30 free fermions in a polyomino of 13 squares

· A B · · ·
C D E F G H
I J K L M ·

A to M are unit squares. Spinless fermions fill the lowest 30 levels λₙ of the continuum −∇² in their union, which has hard walls. Bound each level and the total energy. Which level is sin πx sin πy?

Bounds are rounded outwards (lower ones down, upper ones up). Gaps and percentages come from the printed bounds.

With area 13, the Li–Yau bound on the sum is 2π×30²/13 ≥ 434.9. Cutting the region into rectangles, and freeing each side that isn't entirely wall, lowers every level. A rectangle's levels are π² times the sum of (half-waves/length)² along x and y:

piece | size | hard on | levels/π²
AB | 2×1 | left, right, top | (1/2)² + (1/2)² = 1/2; 1 + (1/2)² = 5/4; (1/2)² + (3/2)² = 5/2; (3/2)² + (1/2)² = 5/2; 1 + (3/2)² = 13/4; too high: 2² + (1/2)² = 17/4
CDEIJK | 3×2 | left, bottom | (1/6)² + (1/4)² = 13/144; (1/2)² + (1/4)² = 5/16; (1/6)² + (3/4)² = 85/144; (5/6)² + (1/4)² = 109/144; (1/2)² + (3/4)² = 13/16; (5/6)² + (3/4)² = 181/144; (7/6)² + (1/4)² = 205/144; (1/6)² + (5/4)² = 229/144; (1/2)² + (5/4)² = 29/16; (7/6)² + (3/4)² = 277/144; (5/6)² + (5/4)² = 325/144; (3/2)² + (1/4)² = 37/16; (3/2)² + (3/4)² = 45/16; (7/6)² + (5/4)² = 421/144; (1/6)² + (7/4)² = 445/144; too high: (1/2)² + (7/4)² = 53/16
FGLM | 2×2 | bottom, top | 0 + (1/2)² = 1/4; (1/2)² + (1/2)² = 1/2; 0 + 1 = 1; (1/2)² + 1 = 5/4; 1 + (1/2)² = 5/4; 1 + 1 = 2; 0 + (3/2)² = 9/4; (1/2)² + (3/2)² = 5/2; (3/2)² + (1/2)² = 5/2; 1 + (3/2)² = 13/4; (3/2)² + 1 = 13/4; too high: 0 + 2² = 4
H | 1×1 | right, bottom, top | (1/2)² + 1 = 5/4; (3/2)² + 1 = 13/4; too high: (1/2)² + 2² = 17/4

Hard partitions raise every level:

piece | size | levels/π²
AB | 2×1 | (1/2)² + 1 = 5/4; 1 + 1 = 2; (3/2)² + 1 = 13/4; too high: (1/2)² + 2² = 17/4
CDEFGIJKLM | 5×2 | (1/5)² + (1/2)² = 29/100; (2/5)² + (1/2)² = 41/100; (3/5)² + (1/2)² = 61/100; (4/5)² + (1/2)² = 89/100; (1/5)² + 1 = 26/25; (2/5)² + 1 = 29/25; 1 + (1/2)² = 5/4; (3/5)² + 1 = 34/25; (4/5)² + 1 = 41/25; (6/5)² + (1/2)² = 169/100; 1 + 1 = 2; (7/5)² + (1/2)² = 221/100; (1/5)² + (3/2)² = 229/100; (2/5)² + (3/2)² = 241/100; (6/5)² + 1 = 61/25; (3/5)² + (3/2)² = 261/100; (8/5)² + (1/2)² = 281/100; (4/5)² + (3/2)² = 289/100; (7/5)² + 1 = 74/25; 1 + (3/2)² = 13/4; (9/5)² + (1/2)² = 349/100; (8/5)² + 1 = 89/25; (6/5)² + (3/2)² = 369/100; (1/5)² + 2² = 101/25; (2/5)² + 2² = 104/25; (7/5)² + (3/2)² = 421/100; too high: (9/5)² + 1 = 106/25
H | 1×1 | 1 + 1 = 2; too high: 1 + 2² = 5

Crouzeix–Raviart levels μₙ on triangles of diameter at most h give 1/λₙ ≤ 1/μₙ + (0.1893h)² (Liu). This proves λ₃₂ ≥ 39.2, which lets the Lehmann–Goerisch method turn 31 piecewise polynomial Ritz functions into lower bounds. Level by level, there are four lower bounds and two upper ones:

n | ≥ cut | ≥ enclosing 6×3 box | ≥ Liu | ≥ Lehmann | ≤ Ritz | ≤ partitioned
1 | 0.89 | 1.37 | 2.19 | 2.2036 | 2.2037 | 2.87
2 | 2.46 | 2.19 | 3.72 | 3.7408 | 3.7409 | 4.05
3 | 3.08 | 3.56 | 5.35 | 5.3773 | 5.3774 | 6.03
4 | 4.93 | 4.66 | 6.14 | 6.1707 | 6.1708 | 8.79
5 | 4.93 | 5.48 | 8.41 | 8.4537 | 8.4538 | 10.27
6 | 5.82 | 5.48 | 9.90 | 9.9773 | 9.9774 | 11.45
7 | 7.47 | 6.85 | 10.74 | 10.8041 | 10.8042 | 12.34
8 | 8.01 | 7.95 | 11.48 | 11.5570 | 11.5571 | 12.34
9 | 9.86 | 8.77 | 11.97 | 12.0339 | 12.0340 | 13.43
10 | 12.33 | 10.14 | 14.07 | 14.1614 | 14.1615 | 16.19
11 | 12.33 | 10.96 | 14.89 | 14.9880 | 14.9881 | 16.68
12 | 12.33 | 10.96 | 15.79 | 15.9104 | 15.9105 | 19.74
13 | 12.33 | 11.24 | 17.04 | 17.1536 | 17.1537 | 19.74
14 | 12.40 | 12.33 | 19.04 | 19.2345 | 19.2346 | 19.74
15 | 14.05 | 14.25 | 19.60 | 19.7392 | 19.7393 | 21.82
16 | 15.69 | 14.25 | 21.11 | 21.3277 | 21.3278 | 22.61
17 | 17.88 | 14.53 | 22.09 | 22.3191 | 22.3193 | 23.79
18 | 18.98 | 16.72 | 22.71 | 22.9719 | 22.9721 | 24.09
19 | 19.73 | 17.82 | 24.30 | 24.5699 | 24.5701 | 25.76
20 | 22.20 | 17.82 | 25.07 | 25.3437 | 25.3439 | 27.74
21 | 22.27 | 18.64 | 26.45 | 26.7873 | 26.7876 | 28.53
22 | 22.82 | 18.64 | 27.64 | 27.9716 | 27.9720 | 29.22
23 | 24.67 | 19.73 | 28.21 | 28.5234 | 28.5240 | 32.08
24 | 24.67 | 20.01 | 29.06 | 29.3951 | 29.3957 | 32.08
25 | 24.67 | 21.93 | 29.70 | 30.0985 | 30.0991 | 34.45
26 | 24.67 | 21.93 | 31.41 | 31.8324 | 31.8336 | 35.14
27 | 27.75 | 23.30 | 33.77 | 34.2130 | 34.2159 | 36.42
28 | 28.85 | 23.30 | 33.93 | 34.4603 | 34.4625 | 39.88
29 | 30.49 | 24.39 | 35.18 | 35.6900 | 35.6951 | 41.06
30 | 32.07 | 26.59 | 36.33 | 36.9001 | 36.9080 | 41.56

Below, bracketing sums the cut and partitioned columns, and the finer Liu row and the last row sum theirs. The other rows are separate runs. Rows with a polynomial degree use Lehmann–Goerisch and Ritz, on meshes that are plain or graded towards the re-entrant corners. Liu's totals are compared with the last upper bound.

method | size | total ≥ | total ≤ | gap/upper | time
bracketing | 4 and 3 pieces | 480 | 670 | 28% | –
Liu, h = 0.35 | 588 edges | 517.2 | – | 14% | 90 ms
Liu, h = 0.088 | 9840 edges | 597.2 | – | 1.1% | 1.6 s
degree 2 | 173 functions | no bound, as Ritz value 31 is 41.46 | 638.8 | – | 10 ms
degree 3 | 415 functions | no bound, as Ritz value 31 is 39.35 | 606.4 | – | 20 ms
degree 3, graded | 721 functions | no bound, as Ritz value 31 is 39.27 | 605.8 | – | 30 ms
degree 5, graded | 2951 functions | 603.909 | 603.934 | 0.0041% | 0.3 s

The function sin πx sin πy vanishes on every grid line, so 2π² = 19.739… is an exact level. Only the enclosure of λ₁₅ contains it, so it is that level, and simple. It has 13 nodal domains, where Courant's theorem allows 15.